Sum-rule bounds on the Van Vleck susceptibility of nitrosyl fluoride

Nitrosyl fluoride, FNO, lies in the yz plane, with z pointing from N to O and F on the +y side. It has F–N = 1.48 Å, N–O = 1.14 Å and ∠FNO = 111°. Ĥ is the Coulomb Hamiltonian of 8 electrons (16 more are frozen) in 8 orbitals: 1a″² 9a′² 2a″² 10a′² of Hartree–Fock (RHF) in aug-cc-pVDZ, and the 4 virtual combinations spanning their coupled response to a magnetic field along x. Its rounded integrals define a finite-basis problem, not the continuum one. Energies are in Eh, with totals counted from E(RHF) = −228.656 Eh. The Fock levels are 1a″ −0.745, 9a′ −0.635 (84% on F), 2a″ −0.626 (73% on F), 10a′ −0.519 (40% on O), v₁ 0.421, v₂ 0.429, v₃ 0.976 and v₄ 1.715. Percentages are uncertified weights of orbitals on atoms and, below, of vectors in excitations i → a of the RHF determinant (only the largest are listed).

ψ is the lowest of 900 ¹A′ states (in Cs). An excited state n, at ω above it, has strength s = |⟨n|L_x|ψ⟩|², with the electrons' angular momentum taken about the centre of nuclear charge. Bound ξ_xx = ½Σs/ω in atomic units, from the sums m_k = Σsωᵏ, which are expectation values in ψ, and a sharp floor under ω. Bounds are rounded outwards. Widths are taken from the printed bounds; other table entries, intermediate steps and diagnostics use unrounded values.

L_x takes ψ into 899 excited ¹A′ states, as 34% 9a′ → v₃, 24% 10a′ → v₂ and 17% 2a″ → v₄. The lowest (79% 10a′ → v₂) has ω ≥ Δ = 0.628. Both ψ and Δ come from an untimed diagonalization, and are then verified. The sums are m₀ = 24.0630, m₁ = 30.6389, m₂ = 44.9629 and m₃ = 73.3793. Putting every ω at Δ gives Unsöld's ξ_xx ≤ ½m₀/Δ = 12.031/0.628 ≈ 19.2. The mean is a₁ = m₁/m₀ = 1.2733, so by convexity ξ_xx ≥ 12.031/1.2733 ≈ 9.44. With the variance b₁² = m₂/m₀ − a₁² ≈ 0.2473, the worst case is a 2×2 matrix with elements a₁, b₁ and a* that has one level at Δ. That needs a* = 0.628 + 0.2473/(1.2733 − 0.628) ≈ 1.011, so ξ_xx ≤ 12.031/(1.2733 − 0.2473/1.011) ≈ 11.70. From m₃ the true element is a₂ ≈ 1.437, and 12.031/(1.2733 − 0.2473/1.437) ≈ 10.92 is a lower bound again. In general the sums through m_2k fix k Lanczos steps, and ξ_xx = ½m₀/(a₁ − b₁²/(a₂ − b₂²/…)). As the derivatives of 1/ω alternate in sign, this is too low when cut off after a_k (Gauss), and too high when closed by the a* that puts a pole at Δ (Radau):
k | a_k | b_k | a* | ξ_xx ≥ | ≤ | width/middle
1 | 1.273 | 0.4973 | 1.011 | 9.44 | 11.70 | 21%
2 | 1.437 | 0.4040 | 1.011 | 10.92 | 11.15 | 2.1%
3 | 1.455 | 0.7012 | 1.737 | 11.072 | 11.113 | 0.37%
4 | 2.643 | 0.9288 | 1.580 | 11.0963 | 11.1040 | 0.069%
5 | 3.411 | 1.504 | 1.863 | 11.0993 | 11.1014 | 0.019%

The 5 steps take 5 ms. At k = 2, Gauss puts the rounded strengths 13.99 at 0.851 and 10.08 at 1.859, and Radau 5.28 at 0.628, 11.45 at 1.128 and 7.33 at 1.965. The uncertified spectrum's main lines are 2.89 at 0.628 (79% 10a′ → v₂), 3.34 at 0.744 (73% 2a″ → v₁) and 5.85 at 1.211 (90% 9a′ → v₃). Radau's pole at Δ gives 38% of its bound, and the real level 21% of ξ_xx. The upper side has 21% of the unrounded slack.

For comparison, coupled Hartree–Fock with all electrons and all of aug-cc-pVDZ gives ξ_xx = 17.7 (uncertified).

Changing F–N from 1.48 Å, with new orbitals:
F–N | Δ | m₀ | a₁ | b₁ | ξ_xx at k = 1 | at k = 5
1.30 Å | 0.696 | 20.04 | 1.208 | 0.497 | [8.29, 10.04] | [9.52481, 9.52553]
2.40 Å | 0.407 | 41.34 | 1.370 | 0.510 | [15.0, 21.0] | [19.250, 19.269]

So ξ_xx rises at each step from 1.30 Å to 2.40 Å.